4-state Potts model on the diamond lattice, with J₁, J₂ and J₃

The infinite diamond lattice has sites (0,0,0), (1,1,1), repeated with periods (2,2,0), (2,0,2) and (0,2,2), with metric R² = x² + y² + z². Each site has one of 4 colours s, and H = Σ J δ(sᵢ, sⱼ), counting each pair once, with couplings labelled by symmetry class.

class | R² | example | pairs per site
1 | 3 | (0,0,0) to (1,1,1) | 2
2 | 8 | (0,0,0) to (2,2,0) | 6
3 | 11 | (0,0,0) to (−3,1,1) | 6

Bound the ground-state energy per site, E₀, for (J₁, J₂, J₃) = (4, 2, −3), (4, 1, −4), (20, 7, 1), (5, 3, 2), (4, 1, 2) and (−1, 1, 1).

With spatial averages P = ⟨δ(sᵢ, sⱼ)⟩, the energy per site is E = 2J₁P₁ + 6J₂P₂ + 6J₃P₃. An inequality that holds in every state of a small cluster can be averaged over all the cluster's symmetry images. That makes it a linear constraint on these moments in any configuration, periodic or not. Below, a, b, c, … are the values on a cluster's sites, in order, and brackets give the classes of their pairs. Each step adds a constraint that the last optimum violates, and minimizes E again. The steps were picked from a wider search, with the final certificate known.

For (4, 2, −3), E = 8P₁ + 12P₂ − 18P₃. Term by term, E ≥ −18 at the moments (P₁, P₂, P₃) = (0, 0, 1).
On the triangle a (0,0,0), b (2,2,0), c (3,−1,1) [ab in class 2; ac, bc in 3], weights 1, 1, −1 give ⟨Σ N²⟩ = 3 + 2P₂ − 4P₃ ≥ 1, or L₁ = 1 + P₂ − 2P₃ ≥ 0. Here N is the total weight of the sites of one colour, and 4 integers with a given sum have the least Σ N² when as equal as possible. It was −1 at the last optimum; now linear programming gives E ≥ −9 at (0, 0, 1/2).
On the tetrahedron a (3,1,−1), b (2,−2,0), c (0,0,0), d (2,0,2) [bc, bd, cd in 2; ab, ac, ad in 3], weights −1, 1, 1, 1 give ⟨Σ N²⟩ = 4 + 6P₂ − 6P₃ ≥ 1+1, or L₂ = 1 + 3P₂ − 3P₃ ≥ 0. It was −1/2; now E ≥ −8 at (0, 1/3, 2/3).
On the tetrahedron a (0,0,0), b (2,2,0), c (3,−1,1), d (1,1,1) [ad, bd in 1; ab, cd in 2; ac, bc in 3], weights 1, 1, −1, 1 give ⟨Σ N²⟩ = 4 + 4P₁ − 4P₃ ≥ 1+1, or L₃ = 1 + 2P₁ − 2P₃ ≥ 0. It was −1/3; now E ≥ −7 at (0, 1/6, 1/2).
The certificate is E + 7 = 4L₂ + 3L₃ + 2P₁, in which no term is negative. From above, a search of periodic cells suggests colour 1 at (0,0,0), (1,5,1); colour 2 at (2,2,0), (1,3,3); colour 3 at (3,3,1), (0,2,2); otherwise colour 4, with periods (2,0,2), (2,4,−2), (−2,4,2) (8-site cell). Per cell 0 of 16, 8 of 48 and 24 of 48 pairs are alike, which matches the optimum, so E₀ = −7.
Relative to the ordering energy (a uniformly random configuration’s energy minus this one’s), 1/2 + 7 = 15/2, the gap went 147%, 27%, 13%, 0, and dropping one constraint reopens it to 27% (L₂) or 13% (L₃). For general couplings the multipliers are 2J₂ on L₂, −3J₂ − 3J₃ on L₃ and 2J₁ + 6J₂ + 6J₃ on P₁. Varying J₃ alone, the proof holds for −10/3 ≤ J₃ ≤ −2.

For (4, 1, −4), E = 8P₁ + 6P₂ − 24P₃. With L₁ to L₃, E ≥ −14 at (1/2, 1, 1).
On (0,0,0), (−2,2,0), (1,1,1) [ac in 1; ab in 2; bc in 3], weights 1, −1, 1 give ⟨Σ N²⟩ = 3 + 2P₁ − 2P₂ − 2P₃ ≥ 1, or L₄ = 1 + P₁ − P₂ − P₃ ≥ 0. It was −1/2; now E ≥ −13 at (1/4, 1/2, 3/4).
The certificate is E + 13 = 8L₁ + 3L₃ + 2L₄. Take colour 1 where x + y − z ≡ 0, 5 mod 8; otherwise colour 2 (4-site cell). Per cell 2 of 8, 12 of 24 and 18 of 24 pairs are alike, which matches the optimum, so E₀ = −13.
Relative to the ordering energy, −5/2 + 13 = 21/2, the gap went 9.5%, 0, and dropping one constraint reopens it to 16% (L₁), 9.5% (L₃) or 9.5% (L₄). The simpler choice of colour 1 everywhere has moments (1, 1, 1), so the certificate's nonzero term is L₃ = 1, and it lies 3·1 = 3 above the lower bound.

For (20, 7, 1), E = 40P₁ + 42P₂ + 6P₃. With L₁ to L₄, E ≥ 0 at (0, 0, 0).
On the centred tetrahedron a (0,0,0), b (2,2,0), c (1,1,1), d (2,0,2), e (0,2,2) [ac, bc, cd, ce in 1; ab, ad, ae, bd, be, de in 2], unit weights give ⟨Σ N²⟩ = 5 + 8P₁ + 12P₂ ≥ 4+1+1+1, or L₅ = −1 + 4P₁ + 6P₂ ≥ 0. It was −1; now E ≥ 7 at (0, 1/6, 0).
On a (1,−1,−1), b (0,0,0), c (2,2,0), d (1,1,1), e (2,0,2) [ab, bd, cd, de in 1; ad, bc, be, ce in 2; ac, ae in 3], unit weights give ⟨Σ N²⟩ = 5 + 8P₁ + 8P₂ + 4P₃ ≥ 4+1+1+1, or L₆ = −1 + 4P₁ + 4P₂ + 2P₃ ≥ 0. It was −1/3; now E ≥ 8 at (0, 1/6, 1/6).
On the octahedron a (1,−1,−1), b (2,−2,0), c (0,0,0), d (3,−1,1), e (1,1,1), f (2,0,2) [ab, ac, bd, ce, df, ef in 1; ad, ae, bc, bf, cf, de in 2; af, be, cd in 3], unit weights give ⟨Σ N²⟩ = 6 + 12P₁ + 12P₂ + 6P₃ ≥ 4+4+1+1, or L₇ = −2 + 6P₁ + 6P₂ + 3P₃ ≥ 0. It was −1/2; now E ≥ 9 at (0, 1/6, 1/3).
The certificate is E − 9 = 5L₅ + 2L₇ + 8P₁. Take colour 1 where 3x + z ≡ 0 mod 8; colour 2 for 2; colour 3 for 4; otherwise colour 4 (8-site cell). Per cell 0 of 16, 8 of 48 and 16 of 48 pairs are alike, which matches the optimum, so E₀ = 9.
Relative to the ordering energy, 22 − 9 = 13, the gap went 69%, 15%, 7.7%, 0, and dropping one constraint reopens it to 13% (L₅) or 7.7% (L₇). For general couplings the multipliers are J₂ − 2J₃ on L₅, 2J₃ on L₇ and 2J₁ − 4J₂ − 4J₃ on P₁. Varying J₂ alone, the proof holds for 2 ≤ J₂ ≤ 9. Below 2 the structure is beaten by colour 1 where y ≡ 1 mod 4; colour 2 for 3; colour 3 for 2; otherwise colour 4 (4-site cell), with moments (0, 1/3, 0).

For (5, 3, 2), E = 10P₁ + 18P₂ + 12P₃. With L₁ to L₇, E ≥ 10/3 at (1/3, 0, 0).
On a (3,1,−1), b (2,−2,0), c (0,0,0), d (1,1,1), e (2,0,2) [cd, de in 1; ad, bc, be, ce in 2; ab, ac, ae, bd in 3], unit weights give ⟨Σ N²⟩ = 5 + 4P₁ + 8P₂ + 8P₃ ≥ 4+1+1+1, or L₈ = −1 + 2P₁ + 4P₂ + 4P₃ ≥ 0. It was −1/3; now E ≥ 37/9 at (5/18, 0, 1/9).
On a (1,−1,−1), b (3,1,−1), c (0,0,0), d (2,2,0), e (3,−1,1), f (2,0,2) [ac, bd, ef in 1; ab, ae, be, cd, cf, df in 2; ad, af, bc, bf, ce, de in 3], unit weights give ⟨Σ N²⟩ = 6 + 6P₁ + 12P₂ + 12P₃ ≥ 4+4+1+1, or L₉ = −2 + 3P₁ + 6P₂ + 6P₃ ≥ 0. It was −1/2; now E ≥ 5 at (1/5, 1/30, 1/5).
On a (0,0,0), b (−2,2,0), c (−1,−1,1), d (1,1,1), e (−2,0,2), f (0,2,2) [ac, ad, ce, df in 1; ab, ae, af, be, bf, cd, ef in 2; bc, bd, cf, de in 3], unit weights give ⟨Σ N²⟩ = 6 + 8P₁ + 14P₂ + 8P₃ ≥ 4+4+1+1, or L₁₀ = −2 + 4P₁ + 7P₂ + 4P₃ ≥ 0. It was −1/6; now E ≥ 16/3 at (2/15, 2/15, 2/15).
On a (1,−1,−1), b (3,1,−1), c (0,0,0), d (2,2,0), e (3,−1,1), f (1,1,1), g (2,0,2) [ac, bd, cf, df, eg, fg in 1; ab, ae, af, be, bf, cd, cg, dg, ef in 2; ad, ag, bc, bg, ce, de in 3], unit weights give ⟨Σ N²⟩ = 7 + 12P₁ + 18P₂ + 12P₃ ≥ 4+4+4+1, or L₁₁ = −1 + 2P₁ + 3P₂ + 2P₃ ≥ 0. It was −1/15, but (1/3, 0, 1/6) still reaches 16/3.
On a (1,−1,−1), b (3,1,−1), c (0,0,0), d (2,2,0), e (3,−1,1), f (1,1,1), g (2,0,2), k (0,2,2), with [ab] for δ(a, b), add these lines, whose means follow the arrows:
  [ac] + [bd] + [eg] − [fk] → 2P₁
  [ab] + [ae] + [af] + [be] + [bf] + [cd] + [cg] + [ck] + [dg] + [dk] + [ef] + [gk] → 12P₂
  [ad] + [ag] + [bc] + [bg] + [ce] + [de] → 6P₃
Over 4⁸ states the least sum is 2, so L₁₂ = −1 + P₁ + 6P₂ + 3P₃ ≥ 0. It was −1/6; now E ≥ 38/7 at (2/7, 1/21, 1/7).
The certificate is E − 38/7 = (2/7)L₉ + (30/7)L₁₁ + (4/7)L₁₂. Take colour 1 at (0,0,0), (1,1,1); colour 2 at (2,2,0), (3,3,1); colour 3 at (2,0,2), (3,1,3); otherwise colour 4, with periods (4,0,0), (0,4,0), (0,0,4) (8-site cell). Per cell 4 of 16, 0 of 48 and 12 of 48 pairs are alike, and the moments are (1/4, 0, 1/4), so 38/7 ≤ E₀ ≤ 11/2. The gap, (2/7)·(1/4) = 1/14, comes from L₉ = 1/4. The search did not close it.
Relative to the ordering energy, 10 − 11/2 = 9/2, the gap went 48%, 31%, 11%, 3.7%, 3.7%, 1.6%, and dropping one constraint widens it to 3.7% (L₉), 3.7% (L₁₁) or 3.7% (L₁₂). The simpler choice of colour 1 where y ≡ 1 mod 4; colour 2 for 3; colour 3 for 2; otherwise colour 4 (4-site cell) has moments (0, 1/3, 0), so the certificate's nonzero term is L₁₂ = 1, and it lies (4/7)·1 = 4/7 above the lower bound.

For (4, 1, 2), E = 8P₁ + 6P₂ + 12P₃. With L₁ to L₁₂, E ≥ 2 at (0, 1/3, 0).
The certificate is E − 2 = 2L₁₁ + 4P₁ + 8P₃. Take colour 1 where y ≡ 1 mod 4; colour 2 for 3; colour 3 for 2; otherwise colour 4 (4-site cell). Per cell 0 of 8, 8 of 24 and 0 of 24 pairs are alike, which matches the optimum, so E₀ = 2.
As P₂ = 1/3 + (1/3)L₁₁ − (2/3)P₁ − (2/3)P₃, any configuration within ε of E₀ has 1/3 − (1/6)ε ≤ P₂ ≤ 1/3 + (1/6)ε.

For (−1, 1, 1), E = −2P₁ + 6P₂ + 6P₃. With L₁ to L₁₂, E ≥ −2 at (1, 0, 0).
On (0,0,0), (2,2,0), (1,1,1) [ac, bc in 1; ab in 2], weights 1, 1, −1 give ⟨Σ N²⟩ = 3 − 4P₁ + 2P₂ ≥ 1, or L₁₃ = 1 − 2P₁ + P₂ ≥ 0. It was −1; now E ≥ −8/13 at (7/13, 1/13, 0).
On the tetrahedron a (0,0,0), b (2,2,0), c (1,1,1), d (2,0,2) [ac, bc, cd in 1; ab, ad, bd in 2], weights 1, 1, −1, 1 give ⟨Σ N²⟩ = 4 − 6P₁ + 6P₂ ≥ 1+1, or L₁₄ = 1 − 3P₁ + 3P₂ ≥ 0. It was −5/13; now E ≥ −2/9 at (4/9, 1/9, 0).
On the sites of L₅, weights 1, 1, −1, 1, 1 give ⟨Σ N²⟩ = 5 − 8P₁ + 12P₂ ≥ 1+1+1, or L₁₅ = 1 − 4P₁ + 6P₂ ≥ 0. It was −1/9; now E ≥ −1/7 at (3/7, 5/42, 0).
On a (1,−1,−1), b (0,0,0), c (−3,1,1), d (0,2,2) [ab in 1; bd in 2; bc, cd in 3; ad in a further class 5, with R² = 19; ac in a further class 6, with R² = 24], weights −1, 1, 1, 1 give ⟨Σ N²⟩ = 4 − 2P₁ + 2P₂ + 4P₃ − 2P₅ − 2P₆ ≥ 1+1, or 1 − P₁ + P₂ + 2P₃ − P₅ − P₆ ≥ 0. On the octahedron a (3,1,−1), b (1,3,−1), c (0,0,0), d (3,3,1), e (2,0,2), f (0,2,2) [ab, ad, bd, ce, cf, ef in 2; ac, ae, bc, bf, de, df in 3; af, be, cd in 5], unit weights give ⟨Σ N²⟩ = 6 + 12P₂ + 12P₃ + 6P₅ ≥ 4+4+1+1, or −2 + 6P₂ + 6P₃ + 3P₅ ≥ 0. On a (1,−1,−1), b (0,0,0), c (2,2,0), d (3,−1,1), e (0,−2,2), f (2,0,2) [ab, df in 1; ad, bc, be, bf, cf, ef in 2; ac, ae, af, bd, cd, de in 3; ce in 6], unit weights give ⟨Σ N²⟩ = 6 + 4P₁ + 12P₂ + 12P₃ + 2P₆ ≥ 4+4+1+1, or −2 + 2P₁ + 6P₂ + 6P₃ + P₆ ≥ 0. Adding these three with weights 3, 1 and 3 cancels P₅ and P₆ and leaves L₁₆ = −5 + 3P₁ + 27P₂ + 30P₃ ≥ 0. It was −1/2; now E ≥ −2/21 at (19/42, 17/126, 0).
The certificate is E + 2/21 = (4/7)L₁₅ + (2/21)L₁₆ + (22/7)P₃. Take colour 1 at (0,0,0), (1,1,1); colour 2 at (2,2,0), (3,3,1); colour 3 at (0,4,0), (1,5,1); otherwise colour 4, with periods (2,0,2), (2,4,−2), (−2,4,2) (8-site cell). Per cell 8 of 16, 8 of 48 and 0 of 48 pairs are alike, and the moments are (1/2, 1/6, 0), so −2/21 ≤ E₀ ≤ 0. The gap, (2/21)·1 = 2/21, comes from L₁₆ = 1. The search did not close it.
Relative to the ordering energy, 5/2, the gap went 80%, 25%, 8.9%, 5.7%, 3.8%, and dropping one constraint widens it to 5.3% (L₁₅) or 5.7% (L₁₆). The simpler choice of colour 1 where x − z ≡ 0 mod 3; colour 2 for 1; otherwise colour 3 (6-site cell) has moments (1/2, 1/6, 1/6), so the certificate's nonzero terms are L₁₆ = 6 and P₃ = 1/6, and it lies (2/21)·6 + (22/7)·(1/6) = 23/21 above the lower bound.

The searches whose results were kept took 0.2 s, with candidate clusters and inequalities already listed.